13 repelling beads joined by 21 springs

Classical beads a to m move in three dimensions. Each of the springs ab, ai, aj, al, bc, cd, cj, cm, de, dl, dm, ef, fg, fk, fm, gh, gk, gl, hi, ij, ik has the energy r²/2, and each of the 78 pairs of beads adds 1/r, r being their distance. Springs can cross. Enclose the lowest energy E₀.

Bounds are rounded outwards (lower ones down, upper ones up), the best c down, and energies in other dimensions up. Gaps come from the printed bounds.

For any w > 0, 1/r ≥ m(w) − wr²/2 with m = (3/2)w^(1/3), and equality at w = 1/r³. Giving each pair a weight w leaves Σ m(w) plus a quadratic form in the positions, with the matrix Ω = L − L(w), where L is the springs' graph Laplacian and L(w) that of the weights. So Ω ⪰ 0 proves E₀ ≥ Σ m(w).

Equal weights. The degrees are 4, 2, 4, 4, 2, 4, 4, 2, 4, 3, 3, 3, 3, and det(λ − L) = λ(λ − 1)²(λ − 4)²(λ² − 8λ + 13)⁴. Its lowest nonzero root, 1, must cover the eigenvalue 13w of L(w), so w = 0.07692 (rounded down) and E₀ ≥ 49.75.

Paths. There are 21, 36, 21 pairs at graph distances D = 1, 2, 3. Try w = c/D³. By Cauchy–Schwarz a pair's r² is at most D times the sum of r² along a shortest path, so it loads each spring there by c/D², shared equally among such paths. The loads, divided by c, are
al dl gl: 1 + 5/4 + (11/3)/9 = 2.6574
cj fm ik: 1 + 4/4 + (13/3)/9 = 2.4815
ai cd fg: 1 + 4/4 + 3/9 = 2.3333
cm fk ij: 1 + 3/4 + (11/3)/9 = 2.1574
ab de gh: 1 + 3/4 + (10/3)/9 = 2.1204
bc ef hi: 1 + 3/4 + (7/3)/9 = 2.0093
aj dm gk: 1 + 2/4 + (2/3)/9 = 1.5741
Loads up to 1 keep Ω ⪰ 0, so c ≈ 0.3763. The unrounded c gives m ≈ 1.0829, 0.5415, 0.3610 and E₀ ≥ 49.81. Testing Ω directly allows c = 0.5256, for 55.68.

Free weights. E is convex in the Gram matrix of the beads, so its minimum in 12 dimensions is easy to find, and its unrounded distances give the best w, here rounded down.
pairs | D | r | w | m
ab de gh | 1 | 1.365 | 0.392 | 1.09779
ai cd fg | 1 | 1.409 | 0.357 | 1.06410
aj dm gk | 1 | 1.069 | 0.817 | 1.40227
al dl gl | 1 | 1.469 | 0.315 | 1.02061
bc ef hi | 1 | 1.321 | 0.434 | 1.13568
cj fm ik | 1 | 1.506 | 0.292 | 0.99514
cm fk ij | 1 | 1.333 | 0.422 | 1.12511
ac df gi | 2 | 1.703 | 0.202 | 0.88012
ad ag dg | 2 | 2.320 | 0.08 | 0.64633
ah bd eg | 2 | 2.366 | 0.0754 | 0.63370
ak dj gm | 2 | 2.524 | 0.0622 | 0.59432
bi ce fh | 2 | 2.633 | 0.0547 | 0.56940
bj em hk | 2 | 1.592 | 0.248 | 0.94241
bl el hl | 2 | 2.256 | 0.087 | 0.66466
bm ek hj | 2 | 2.630 | 0.0549 | 0.57010
cf ci fi | 2 | 2.435 | 0.0693 | 0.61613
cl fl il | 2 | 1.940 | 0.137 | 0.77327
jk jm km | 2 | 2.347 | 0.0773 | 0.63898
jl kl lm | 2 | 2.150 | 0.1 | 0.69624
ae bg dh | 3 | 3.421 | 0.0249 | 0.43802
af cg di | 3 | 2.835 | 0.0438 | 0.52875
am dk gj | 3 | 2.605 | 0.0565 | 0.57558
be bh eh | 3 | 3.708 | 0.0196 | 0.40443
bf ch ei | 3 | 3.488 | 0.0235 | 0.42965
bk ej hm | 3 | 3.543 | 0.0224 | 0.42284
ck fj im | 3 | 2.779 | 0.0466 | 0.53978
Ω has the diagonal 1.494, 0.544, 1.849, 1.494, 0.544, 1.849, 1.494, 0.544, 1.849, 0.724, 0.724, 1.083, 0.724, and exact elimination finds only the positive pivots 1.49, 0.297, 1.03, 1.23, 0.263, 0.940, 1.14, 0.187, 0.624, 0.005, 0.005, 0.003. So E₀ ≥ 58.216. Weights of 14 digits (0.02 s) give 58.242032, and with the best of 150 descents in 3D,
58.242032 ≤ E₀ ≤ 58.242033.

Relative to the upper bound, the gap is 15% with equal weights, 14% with paths, 4.4% with the best c and under 0.0001% with free weights. The relaxed optimum spans 3 dimensions (numerically), with Σx² = 15.3, 15.3, 3.40 along its principal axes. The best energies found in 1D (80.2404) and in 2D (60.3082) obey the same bound.